Solvable potentials from below for a quadratic-plus-quartic potential in five dimensions

(a) A particle in five dimensions has H = −∇² + V with V = r⁴ − 4r² (ħ²/2m = 1). E₀ < E₁ < … are its levels among radial states. Bound the first levels from below, each by its own solvable potential, and enclose the spacing E₁ − E₀.
(b) As in (a), with V = 2r⁴ − 4r².
(c) As in (a), with V = 4r⁴ − 4r².

Bounds are rounded outwards (lower ones down, upper ones up). Percentages and bounds on E₁ − E₀ come from the rounded numbers as printed.

(a) Here ∇²ψ = ψ″ + 4ψ′/r, with weight r⁴.

By the min–max principle, V ≥ V₀ + C everywhere puts each level at least C above the matching level of V₀. The best V₀ can differ for each n.

Level n = 0. The harmonic potential V₀ = r² has levels eₙ = 4n + 5. Since
  V − V₀ + 25/4 = r⁴ − 5r² + 25/4 = (r² − 5/2)² ≥ 0
min–max gives E₀ ≥ 5 − 25/4 = −5/4.

Level n = 1. The harmonic potential V₀ = 9r²/4 has levels eₙ = (3/2)(4n + 5). Since
  V − V₀ + 49/5 = r⁴ − 25r²/4 + 49/5 = (r² − 25/8)² + 11/320 ≥ 0
min–max gives E₁ ≥ 27/2 − 49/5 = 37/10.

Level n = 2. The harmonic potential V₀ = 4r² has levels eₙ = 2(4n + 5). Since
  V − V₀ + 16 = r⁴ − 8r² + 16 = (r² − 4)² ≥ 0
min–max gives E₂ ≥ 26 − 16 = 10.

Upper bounds. The eigenvalues of H on any two-dimensional subspace, its Ritz values, lie above E₀ and E₁ in turn. Take φ = r e^(−r²) and the orthogonal χ = (r² − 7/4)φ. Matrix elements are taken as (g, Hh) = ∫(g′h′ + Vgh). Averaging over the normalized φ², ⟨rⁿ⁺²⟩/⟨rⁿ⟩ = (n + 7)/4, so ⟨1/r²⟩ = 4/5, ⟨r²⟩ = 7/4, ⟨r⁴⟩ = 63/16, ⟨r⁶⟩ = 693/64 and ⟨r⁸⟩ = 9009/256. Then
  (φ, Hφ) = ⟨r⁴ − 4 + 1/r²⟩ = 63/16 − 4 + 4/5 = 59/80
  (φ, Hχ) = ⟨r⁶ − 7r⁴/4 − 8r² + 10 − 7/(4r²)⟩ = 693/64 − 441/64 − 14 + 10 − 7/5 = −117/80
  (χ, Hχ) = ⟨r⁸ − 7r⁶/2 − 143r⁴/16 + 37r² − 91/4 + 49/(16r²)⟩ = 9009/256 − 4851/128 − 9009/256 + 259/4 − 91/4 + 49/20 = 4193/640
  ‖χ‖² = ⟨r⁴ − 7r²/2 + 49/16⟩ = 63/16 − 49/8 + 49/16 = 7/8
The Ritz values solve (E − 59/80)(E − 599/80) = 13689/5600, so E₀ ≤ 329/80 − √((27/8)² + 13689/5600) < 0.4 and E₁ ≤ 329/80 + √((27/8)² + 13689/5600) < 7.9.

So −1.3 ≤ E₀ ≤ 0.4 and 3.7 ≤ E₁ ≤ 7.9, which gives 3.3 ≤ E₁ − E₀ ≤ 9.2. Numerically (not certified) the levels are 0.32, 7.55 and 16.00, so the lower bounds −1.3, 3.7 and 10.0 miss by 22%, 53% and 83% of the first spacing.

(b) Level n = 0. The harmonic potential V₀ = 9r²/4 has levels eₙ = (3/2)(4n + 5). Since
  V − V₀ + 49/10 = 2r⁴ − 25r²/4 + 49/10 = 2(r² − 25/16)² + 11/640 ≥ 0
min–max gives E₀ ≥ 15/2 − 49/10 = 13/5.

Level n = 1. The harmonic potential V₀ = 4r² has levels eₙ = 2(4n + 5). Since
  V − V₀ + 8 = 2r⁴ − 8r² + 8 = 2(r² − 2)² ≥ 0
min–max gives E₁ ≥ 18 − 8 = 10.

Level n = 2. The harmonic potential V₀ = 25r²/4 has levels eₙ = (5/2)(4n + 5). Since
  V − V₀ + 79/6 = 2r⁴ − 41r²/4 + 79/6 = 2(r² − 41/16)² + 13/384 ≥ 0
min–max gives E₂ ≥ 65/2 − 79/6 = 58/3.

Upper bounds. Take φ = √r·e^(−5r²/4) and the orthogonal χ = (r² − 6/5)φ. Averaging over the normalized φ², ⟨rⁿ⁺²⟩/⟨rⁿ⟩ = (n + 6)/5, so ⟨1/r²⟩ = 5/4, ⟨r²⟩ = 6/5, ⟨r⁴⟩ = 48/25, ⟨r⁶⟩ = 96/25 and ⟨r⁸⟩ = 1152/125. Then
  (φ, Hφ) = ⟨2r⁴ + 9r²/4 − 5/2 + 1/(4r²)⟩ = 96/25 + 27/10 − 5/2 + 5/16 = 1741/400
  (φ, Hχ) = ⟨2r⁶ − 3r⁴/20 − 51r²/5 + 17/4 − 3/(10r²)⟩ = 192/25 − 36/125 − 306/25 + 17/4 − 3/8 = −973/1000
  (χ, Hχ) = ⟨2r⁸ − 51r⁶/20 − 751r⁴/50 + 2749r²/100 − 33/5 + 9/(25r²)⟩ = 2304/125 − 1224/125 − 18024/625 + 8247/250 − 33/5 + 9/20 = 16599/2500
  ‖χ‖² = ⟨r⁴ − 12r²/5 + 36/25⟩ = 48/25 − 72/25 + 36/25 = 12/25
The Ritz values solve (E − 1741/400)(E − 5533/400) = 946729/480000, so E₀ ≤ 3637/400 − √((237/50)² + 946729/480000) < 4.2 and E₁ ≤ 3637/400 + √((237/50)² + 946729/480000) < 14.1.

So 2.6 ≤ E₀ ≤ 4.2 and 10.0 ≤ E₁ ≤ 14.1, which gives 5.8 ≤ E₁ − E₀ ≤ 11.5. Numerically (not certified) the levels are 4.08, 13.78 and 25.24, so the lower bounds 2.6, 10.0 and 19.3 miss by 15%, 39% and 61% of the first spacing.

(c) Level n = 0. The harmonic potential V₀ = 4r² has levels eₙ = 2(4n + 5). Since
  V − V₀ + 4 = 4r⁴ − 8r² + 4 = 4(r² − 1)² ≥ 0
min–max gives E₀ ≥ 10 − 4 = 6.

Level n = 1. The harmonic potential V₀ = 9r² has levels eₙ = 3(4n + 5). Since
  V − V₀ + 53/5 = 4r⁴ − 13r² + 53/5 = 4(r² − 13/8)² + 3/80 ≥ 0
min–max gives E₁ ≥ 27 − 53/5 = 82/5.

Level n = 2. With the same comparison to V₀ = 9r², min–max gives E₂ ≥ 39 − 53/5 = 142/5.

Upper bounds. Take φ = √r·e^(−7r²/4) and the orthogonal χ = (r² − 6/7)φ. Averaging over the normalized φ², ⟨rⁿ⁺²⟩/⟨rⁿ⟩ = (n + 6)/7, so ⟨1/r²⟩ = 7/4, ⟨r²⟩ = 6/7, ⟨r⁴⟩ = 48/49, ⟨r⁶⟩ = 480/343 and ⟨r⁸⟩ = 5760/2401. Then
  (φ, Hφ) = ⟨4r⁴ + 33r²/4 − 7/2 + 1/(4r²)⟩ = 192/49 + 99/14 − 7/2 + 7/16 = 6215/784
  (φ, Hχ) = ⟨4r⁶ + 135r⁴/28 − 123r²/7 + 17/4 − 3/(14r²)⟩ = 1920/343 + 1620/343 − 738/49 + 17/4 − 3/8 = −2375/2744
  (χ, Hχ) = ⟨4r⁸ + 39r⁶/28 − 2813r⁴/98 + 5941r²/196 − 33/7 + 9/(49r²)⟩ = 23040/2401 + 4680/2401 − 67512/2401 + 17823/686 − 33/7 + 9/28 = 48165/9604
  ‖χ‖² = ⟨r⁴ − 12r²/7 + 36/49⟩ = 48/49 − 72/49 + 36/49 = 12/49
The Ritz values solve (E − 6215/784)(E − 16055/784) = 5640625/1843968, so E₀ ≤ 11135/784 − √((615/98)² + 5640625/1843968) < 7.7 and E₁ ≤ 11135/784 + √((615/98)² + 5640625/1843968) < 20.8.

So 6.0 ≤ E₀ ≤ 7.7 and 16.4 ≤ E₁ ≤ 20.8, which gives 8.7 ≤ E₁ − E₀ ≤ 14.8. Numerically (not certified) the levels are 7.63, 20.49 and 35.64, so the lower bounds 6.0, 16.4 and 28.4 miss by 13%, 32% and 56% of the first spacing.